Weighted cluster bounds for the Kondo–Hubbard model on the sawtooth chain at n = 5/3

Spin-½ electrons move on an infinite one-dimensional lattice with sites A and B in each cell. Each site i also has a localized spin ½, labelled i′. Each cell's bonds, with the far end's cell offset in brackets, are of two types:
  α (base): A–A(1), with t = 1
  β (teeth): A–B, B–A(1), with t = 2
Coordination numbers are 4 for A, and 2 for B.

  H = −Σ_bonds t T_ij + Σ_sites [U d_i + J_K S_i·S_i′],

with T_ij = Σ_σ (c†_iσ c_jσ + h.c.), n_i = n_i↑ + n_i↓, d_i = n_i↑ n_i↓ and S_i the spin at i. Here U = 2 and J_K = −2. There are n = 5/3 electrons per site, or 10/3 per cell, and e is the ground-state energy per site. How well do clusters of 2 to 5 sites, and stars, bound e from below?

Bounds are rounded outwards (lower ones down, upper ones up), and levels are rounded down unless marked “about”. Unless stated otherwise, gaps and percentages come from the printed numbers.

Single bonds. Sharing each site's terms equally among its bonds writes H − μ Σ n_i, with μ = 8, as a sum of two-site operators h.
  α, 1 per cell (1 = A, 2 = A): h = −T_12 − 0.5(S_1·S_1′ + S_2·S_2′) + 0.5(d_1 + d_2) − 2(n_1 + n_2). With N = 0 to 4 electrons the lowest levels are 0, −3.125, −3.75 − 0.5√17 ≥ −5.8116, −6.625 and −7.
  β, 2 per cell (1 = A, 2 = B): h = −2 T_12 − 0.5 S_1·S_1′ + 0.5 d_1 − S_2·S_2′ + d_2 − 2 n_1 − 4 n_2. The levels are 0, −3.1875 − 0.0625√1313 ≥ −5.4523, −9.9935, −8.4375 − 0.0625√1145 ≥ −10.5524 and −10.5.
A cell has ⟨Σ n_i⟩ = 10/3, so e ≥ [−7 + 2 × (−10.5524) + 8 × 10/3]/2 ≥ −0.7191.

Stars. Give each site its own terms, with μ = 4.5, and half of each of its bonds. Its neighbours then enter through a single orbital 2, with hopping ½√(Σt²).
  A: Σt² = 2 × 1² + 2 × 2², so h = −√2.5 T_12 − 2 S_1·S_1′ + 2 d_1 − 4.5 n_1, with lowest levels 0, −2.5 − 0.5√35 ≥ −5.4581, −8.5218, −6 − 0.5√14 ≥ −7.8709 and −7 for N = 0 to 4.
  B: Σt² = 2 × 2², so h = −√2 T_12 − 2 S_1·S_1′ + 2 d_1 − 4.5 n_1, with lowest levels 0, −2.5 − 0.5√33 ≥ −5.3723, −8.2758, −6 − √3 ≥ −7.7321 and −7 for N = 0 to 4.
So e ≥ [−8.5218 − 8.2758 + 4.5 × 10/3]/2 = −0.8988.

Upper bounds come from trial states. Uncorrelated sites, filled at random so as to minimize just the on-site terms, have energy 7/6. A Fermi sea among frozen local spins (a net spin of 0.67 per site) gives e ≤ 0.1842. Matrix-product states of bond dimension 12 and 32 give e ≤ 0.1844 and 0.1842, the last with Sᶻ = 4/3 per cell. A gap is the distance from a lower bound to 0.1842, relative to the energy 7/6 − 0.1842 ≈ 0.9825 gained over the uncorrelated sites.

Anderson's clusters. Averaging a ground state over the lattice's symmetries keeps its energy and gives equivalent terms equal means. So if a cluster operator h has the same total coefficient, for each type of term, as one cell of H − μ Σ n_i, then 2e − (10/3)μ = ⟨h⟩, which is at least the lowest level λ of h over all sectors of particle number and Sᶻ. Each bound has its own best μ, and a cluster's means refer to a mixture of the lowest states of h with the right density. The table gives the lower bound on e when each total is shared equally, and when the shares are optimized. Sites are named by position, so B1 is site B of cell 1.
row | sites | shape | bonds | largest sector | equal weights | optimized | gap | seconds
(a) | A0 B0 A1 | triangle | 1α 2β | 56 | 0.1256 | 0.1256 | 6.0% | <0.1
(b) | A0 B0 A1 B1 | triangle, one dangling site | 1α 3β | 346 | 0.0080 | 0.1607 | 2.4% | 0.2
(c) | A0 B0 A1 B1 A2 | two triangles | 2α 4β | 2252 | 0.1285 | 0.1666 | 1.8% | 1
With equal weights (b) loses to some smaller cluster. Optimized, (b) with 4 sites beats every equal-weight row.

Number the sites as listed, from 1. Row (b) has bonds α 13, β 12 23 34. Its optimized weights, at μ = 5.12, round to
  h = −T_13 − 1.75 T_12 − 1.93 T_23 − 0.32 T_34 − 0.91 S_1·S_1′ − 1.09 S_3·S_3′ − 1.44 S_2·S_2′ − 0.56 S_4·S_4′ + 1.05 d_1 + 0.95 d_3 + 0.54 d_2 + 1.46 d_4 − 2.39 n_1 − 2.73 n_3 − 3.44 n_2 − 1.68 n_4.
With 0, 1, 2, … electrons the lowest levels are about 0.00, −6.42, −12.08, −14.03, −15.59, −16.43, −16.747, −16.744, −16.48. The proved minimum gives e ≥ [−16.7468 + 5.12 × 10/3]/2 ≥ 0.1599. A separate certificate, not shown, has less rounded coefficients, and its own minimum over all particle numbers gives 0.1607.

Row (c) has bonds α 13 35, β 12 23 34 45. In its certificate, at μ = 5.2, h is the sum over rows of the coefficient times the average of the operators.
operators | equal share | mean at equal shares (uncertified) | optimized coefficient, rounded
T_ij on β bonds, total −4:
  T_12, T_45 | 1/2 | 0.36 | −1.8
  T_23, T_34 | 1/2 | 0.88 | −2.2
S_i·S_i′ on A, total −2:
  S_1·S_1′, S_5·S_5′ | 2/3 | 0.03 | −1.19
  S_3·S_3′ | 1/3 | 0.11 | −0.81
d_i on A, total 2:
  d_1, d_5 | 2/3 | 0.89 | 1.5
  d_3 | 1/3 | 0.45 | 0.5
n_i on A, total −5.2:
  n_1, n_5 | 2/3 | 1.89 | −2.99
  n_3 | 1/3 | 1.41 | −2.21
The terms that leave no choice add −(T_13 + T_35)/2 − 2(S_2·S_2′ + S_4·S_4′)/2 + 2(d_2 + d_4)/2 − 5.2(n_2 + n_4)/2.
The levels are about 0.00, −4.64, −8.79, −11.89, −14.40, −15.48, −16.25, −16.79, −17.001, −16.998, −16.80. The proved minimum gives e ≥ [−17.0011 + 5.2 × 10/3]/2 ≥ 0.1661. A separate certificate with less rounded coefficients gives 0.1666. Equal weights let ⟨T_23⟩ exceed ⟨T_12⟩ by 0.52, and the optimum brings both to about 0.57.

Reweighting (c) gains 0.0381, or 68% of its gap at equal weights. By the unrounded bounds of separate runs, reweighting only n_i gives 95% of that gain, only d_i gives 95%, only T_ij gives 75% and only S_i·S_i′ gives 49%. Reweighting all but n_i gives over 99%, all but d_i gives over 99%, all but T_ij gives 95% and all but S_i·S_i′ gives over 99%.

The gap 0.0176 of (c) splits among the terms of H by the difference of their uncertified means:
term | coefficient per site | mean in the bound | in the best trial state | part of the gap
T_ij on α bonds | −0.5 | −0.28572 | −0.20553 | −0.04010
T_ij on β bonds | −2 | 0.57143 | 0.54266 | 0.05754
S_i·S_i′ on A | −1 | 0.07143 | 0.07526 | −0.00383
d_i on A | 1 | 0.71428 | 0.69894 | −0.01534
S_i·S_i′ on B | −1 | 0.09524 | 0.09140 | 0.00384
d_i on B | 1 | 0.61905 | 0.63439 | 0.01534
These approximate parts add up to 0.01745.

Result: 0.1666 ≤ e ≤ 0.1842, a gap of 1.8%. The lower bound comes from the separate certificate for row (c).